A one-dimensional cluster ABCD with contact forces

The real line holds one particle A of mass 3, one particle B of mass 1, one particle C of mass 1 and one particle D of mass 1. H = Σpᵢ²/2mᵢ + Σgᵢⱼδ(xᵢ − xⱼ) over six pairs (ħ = 1), where g(AB) = −1, g(AC) = −1, g(AD) = −4, g(BC) = −3, g(BD) = 1 and g(CD) = −2. Is ABCD stable, and where is the bottom E of its spectrum?

Decimal bounds, including those on the margin of stability, are rounded outwards (lower ones down, upper ones up). Percentages come from the printed bounds.

A pair of reduced mass μ has the cusp exp(−κ|x|), with κ = −μg: κ(AB) = 1 × 3/4 = 3/4, κ(AC) = 1 × 3/4 = 3/4, κ(AD) = 4 × 3/4 = 3, κ(BC) = 3 × 1/2 = 3/2, κ(BD) = −1 × 1/2 = −1/2 and κ(CD) = 2 × 1/2 = 1. So AB is bound at −½ × 3/4 × 1 = −3/8, AC is bound at −½ × 3/4 × 1 = −3/8, AD is bound at −½ × 3 × 4 = −6, BC is bound at −½ × 3/2 × 3 = −9/4 and CD is bound at −½ × 1 × 2 = −1.

Hall–Post: the internal kinetic energy is the sum of the pairs' relative ones with weights (mᵢ + mⱼ)/6, and each weight divides that pair's energy. Dropping the BD repulsion leaves E ≥ −(3/8)/(2/3) − (3/8)/(2/3) − 6/(2/3) − (9/4)/(1/3) − 1/(1/3) = −159/8 = −19.8750.

Barta: E is at least the least Hψ/ψ of any positive ψ. The product ψ of the six cusps cancels every δ, and decays in each gap at the rate a = Σκ of the pairs spanning it. With vᵢ = −∂ᵢ ln ψ/mᵢ, the twelve orderings up to reflection have
ordering | a | v | Hψ/ψ = −Σ½mv² | probability, rounded to sum to 1
ABCD | 9/2, 19/4, 7/2 | −3/2, −1/4, 5/4, 7/2 | −165/16 | 0.0338
ABDC | 9/2, 19/4, 13/4 | −3/2, −1/4, 3/2, 13/4 | −157/16 | 0.0365
ACBD | 9/2, 25/4, 7/2 | −3/2, −7/4, 11/4, 7/2 | −237/16 | 0.0257
ACDB | 9/2, 25/4, 7/4 | −3/2, −7/4, 9/2, 7/4 | −265/16 | 0.0514
ADBC | 9/2, 2, 13/4 | −3/2, 5/2, −5/4, 13/4 | −201/16 | 0.0865
ADCB | 9/2, 2, 7/4 | −3/2, 5/2, 1/4, 7/4 | −129/16 | 0.1607
BACD | 7/4, 19/4, 7/2 | −7/4, −1, 5/4, 7/2 | −159/16 | 0.0870
BADC | 7/4, 19/4, 13/4 | −7/4, −1, 3/2, 13/4 | −151/16 | 0.0937
BCAD | 7/4, 2, 7/2 | −7/4, −1/4, −1/2, 7/2 | −129/16 | 0.2066
BDAC | 7/4, 25/4, 13/4 | −7/4, −9/2, 1, 13/4 | −295/16 | 0.0712
CABD | 13/4, 25/4, 7/2 | −13/4, −1, 11/4, 7/2 | −267/16 | 0.0356
CBAD | 13/4, 2, 7/2 | −13/4, 5/4, −1/2, 7/2 | −201/16 | 0.1113
The least value, in BDAC, proves E ≥ −295/16 = −18.4375. The probabilities go as 1/Πa, and averaging with their unrounded values gives E ≤ −11.0408.

The v need not be a gradient. Squaring ∂ᵢ + mᵢvᵢ proves E ≥ −max Σ½mv² whenever the separation speeds of two neighbours, before and after their exchange, add up to at least −2g: 2 for AB, 2 for AC, 8 for AD, 6 for BC, −2 for BD and 4 for CD. The optimum rounds to this, with v reversed and negated in mirror images.
ordering | v | Σ½mv²
ABCD | −1.56, −0.51, 1.62, 3.59 | 11.5367
ABDC | −1.66, −0.08, 1.52, 3.55 | 11.59305
ACBD | −1.41, −1.31, 2.56, 2.99 | 11.58705
ACDB | −1.37, −1.07, 3.8, 1.37 | 11.54625
ADBC | −1.48, 2.53, −1.07, 2.99 | 11.52855
ADCB | −1.88, 1.82, 0.95, 2.89 | 11.5851
BACD | −1.93, −0.98, 0.91, 3.96 | 11.5579
BADC | −1.68, −1.26, 2.27, 3.22 | 11.55325
BCAD | −2.6, −0.43, −0.32, 3.98 | 11.54625
BDAC | −1.23, −3.67, 0.8, 2.5 | 11.5759
CABD | −2.72, −0.82, 2.38, 2.82 | 11.5162
CBAD | −3.06, 0.77, −0.43, 3.56 | 11.5924
In BCAD, for instance, BC has 2.17 + 3.83 = 6 with CBAD, CA has 0.11 + 1.89 = 2 with BACD and AD has 4.3 + 3.7 = 8 with BCDA. Hence E ≥ −11.59305.

For an upper bound, let the rate in a gap depend freely on the two groups that it separates: a = 4.7 for A–BCD, 2.1 for B–ACD, 3.1 for C–ABD, 3.7 for D–ABC, 5.1 for AB–CD, 5.9 for AC–BD and 2.6 for AD–BC.
ordering | probability, rounded to sum to 1 | v | Σ½mv² | contacts Σga
ABCD | 0.0381 | −47/30, −0.4, 1.4, 3.7 | 11.59 | −4.7 − 15.3 − 7.4 = −27.4
ABDC | 0.0454 | −47/30, −0.4, 2, 3.1 | 10.57 | −4.7 + 5.1 − 6.2 = −5.8
ACBD | 0.0329 | −47/30, −1.2, 2.2, 3.7 | 13.67 | −4.7 − 17.7 + 3.7 = −18.7
ACDB | 0.0580 | −47/30, −1.2, 3.8, 2.1 | 13.83 | −4.7 − 11.8 + 2.1 = −14.4
ADBC | 0.0891 | −47/30, 2.1, −0.5, 3.1 | 10.82 | −18.8 + 2.6 − 9.3 = −25.5
ADCB | 0.1315 | −47/30, 2.1, 0.5, 2.1 | 8.217 | −18.8 − 5.2 − 6.3 = −30.3
BACD | 0.0852 | −2.1, −1, 1.4, 3.7 | 11.53 | −2.1 − 5.1 − 7.4 = −14.6
BADC | 0.1017 | −2.1, −1, 2, 3.1 | 10.51 | −2.1 − 20.4 − 6.2 = −28.7
BCAD | 0.1671 | −2.1, −0.5, −11/30, 3.7 | 9.377 | −6.3 − 2.6 − 14.8 = −23.7
BDAC | 0.0879 | −2.1, −3.8, 14/15, 3.1 | 15.54 | 2.1 − 23.6 − 3.1 = −24.6
CABD | 0.0499 | −3.1, −14/15, 2.2, 3.7 | 15.38 | −3.1 − 5.9 + 3.7 = −5.3
CBAD | 0.1132 | −3.1, 0.5, −11/30, 3.7 | 11.98 | −9.3 − 2.6 − 14.8 = −26.7
The unrounded entries give E ≤ −11.2631, and sums of 3, 8 and 24 such functions give −11.3044, −11.3392 and −11.3658 (0.98 s).

Against E ≤ −11.3658, relative gaps are 75% for Hall–Post, 62% for Barta and 1.7% for the unrounded v, whose bound is −11.5604 (30 ms). Dropping the BD repulsion lowers that to −12.615. Uncertified, the optimum's multipliers (and the trial state) give probability 0.140 (0.157) to BCAD, 0.099 (0.122) to ADCB and 0.119 (0.114) to CBAD, the trial state's three likeliest orderings, while ⟨δ⟩ is 1.24 (1.34) for AB, 1.74 (1.73) for AC, 3.14 (3.12) for AD, 1.67 (1.65) for BC, 0.86 (1.00) for BD and 1.71 (1.63) for CD.

The same bound on the fragments gives thresholds of at least −8.6589 for B + ACD, −33/4 for AD + BC, at least −6.0230 for C + ABD, at least −3.7277 for D + ABC, at least −2.9889 for A + BCD, −11/8 for AB + CD and −3/8 for AC + BD. So ABCD is stable, by at least 2.7069, or about 24% of |E|.